Quantum bond vibrations in a C₂₀H₁₄⁻ skeleton with two six-membered rings and two seven-membered rings

In a Su–Schrieffer–Heeger model without Coulomb terms, 21 π electrons in all, each of spin ½, move on 20 carbon atoms, bonded along 1–2–3–4–5–6–7–8–9–10–11–12–1, 4–10, 6–16–17–18–19–20–15–16, 7–13–14–15. The one-electron matrix h has −t on each of the 23 bonds, and each t is the coordinate of its own untruncated oscillator, with the potential (t − 1)²/κ and the quantum ω. In units of an unstrained bond's hopping, κ = 0.5 and ω = 0.2. Enclose the ground energy E, counted from the free oscillators' zero-point energy.

Bounds are rounded outwards (lower ones down, upper ones up), and both terms of a bond's energy are rounded so as to lower it. The tables' gaps come from the printed numbers.

At t = 1, det(x + h) = x²⁰ − 23x¹⁸ + 221x¹⁶ − 1160x¹⁴ − 4x¹³ + 3651x¹² + 52x¹¹ − 7116x¹⁰ − 254x⁹ + 8553x⁸ + 594x⁷ − 6089x⁶ − 700x⁵ + 2323x⁴ + 394x³ − 363x² − 84x + 1. The occupied Hückel levels are −2.460, −2.187, −1.822, −1.539, −1.500, −1.303, −1.177, −0.833, −0.743, −0.011, 0.284, the last singly, which before rounding give −26.868. A Lewis structure that doubles 1–12, 2–3, 4–5, 6–7, 8–9, 10–11, 13–14, 15–20, 16–17, at t = 1.5, gives E ≤ −9·2.5 = −22.5.

At any geometry the electrons' energy is at least −tr|X| + μ, with X = h − μ, and tr|X| ≤ tr(A + XA⁻¹X)/2 for every matrix A > 0. That is quadratic in the t's, so H lies above a set of softened harmonic oscillators. For μ = 0 and a diagonal A, each atom adds −A/2. A bond gains −ct², with c the mean of 1/A on its two atoms, and its ground energy is −c/(1 − κc) + (ω/2)(√(1 − κc) − 1).
A = 2, as in McClelland's bound, gives E ≥ −20·1 − 23(0.6667 + 0.0134) = −35.6423. Better, take A = 1.9 on the 14 atoms with two bonds and 2.3 on the six atoms with three bonds:
nine bonds of type 2–2: c = 10/19, 1 − κc = 14/19, energy −0.7143 − 0.0142
ten bonds of type 2–3: c = 210/437, 1 − κc = 332/437, energy −0.6326 − 0.0129
four bonds of type 3–3: c = 10/23, 1 − κc = 18/23, energy −0.5556 − 0.0116
So E ≥ −(14·1.9 + 6·2.3)/2 − 9·0.7285 − 10·0.6455 − 4·0.5672 = −35.4803.

From above, relaxing the bonds to t = 1 + κp, with p the bond order, moves the levels to −3.14, −2.80, −2.37, −2.01, −1.96, −1.68, −1.53, −1.09, −1.01, −0.03, 0.36, at an elastic cost of 4.018. From the unrounded levels, that determinant gives E ≤ −30.873, and mixing in states with one phonon and one electron–hole pair gives E ≤ −31.000 (30 ms). The tables give upper minus lower bound relative to the upper bound's gain over Hückel, here 4.132. The choice A = |X|, with μ at the Fermi level, makes the inequality exact at one geometry, but here μ lies on the half-filled level, so |X| is singular. The first two rows are worked above, and the last bound is a separate certificate with a full matrix A.
A | E ≥ | gap
a number | −35.6423 | 112%
by number of bonds | −35.4803 | 108%
optimized (10 ms) | −31.612 | 15%

The optimized A leaves frequencies of 0.55 to 0.88 times ω. Against the determinant it loses 0.739, 23% of that in the potential's minimum and 77% in zero-point energy, while the phonon admixture gains 0.127. Uncertified:
bonds | relaxed t | mean t in the lower bound
1–2, 18–19 | 1.30 | 1.30
1–12 | 1.32 | 1.31
2–3 | 1.33 | 1.33
3–4, 7–13 | 1.27 | 1.27
4–5 | 1.33 | 1.31
4–10 | 1.17 | 1.18
5–6 | 1.26 | 1.27
6–7 | 1.26 | 1.25
6–16 | 1.25 | 1.24
7–8, 14–15 | 1.25 | 1.25
8–9 | 1.35 | 1.35
9–10 | 1.27 | 1.26
10–11 | 1.31 | 1.29
11–12 | 1.30 | 1.31
13–14 | 1.37 | 1.36
15–16 | 1.26 | 1.26
15–20, 16–17 | 1.28 | 1.28
17–18, 19–20 | 1.36 | 1.35

one change | range of relaxed t | E ≥, optimized A | E ≤ | gap
ω = 0.03 | as above | −31.071 | −30.895 | 4.4%
ω = 0.3 | as above | −31.886 | −31.051 | 20%
ω = 0.5 | as above | −32.391 | −31.140 | 29%
ω = 1 | as above | −33.522 | −31.311 | 50%
κ = 0.1 | 1.04 to 1.07 | −27.887 | −27.699 | 23%
κ = 0.2 | 1.07 to 1.15 | −28.836 | −28.527 | 19%
κ = 0.3 | 1.11 to 1.22 | −29.770 | −29.353 | 17%
κ = 1.2 | 1.31 to 1.93 | −37.965 | −36.757 | 12%
κ = 1.5 | 1.34 to 2.18 | −40.689 | −39.239 | 12%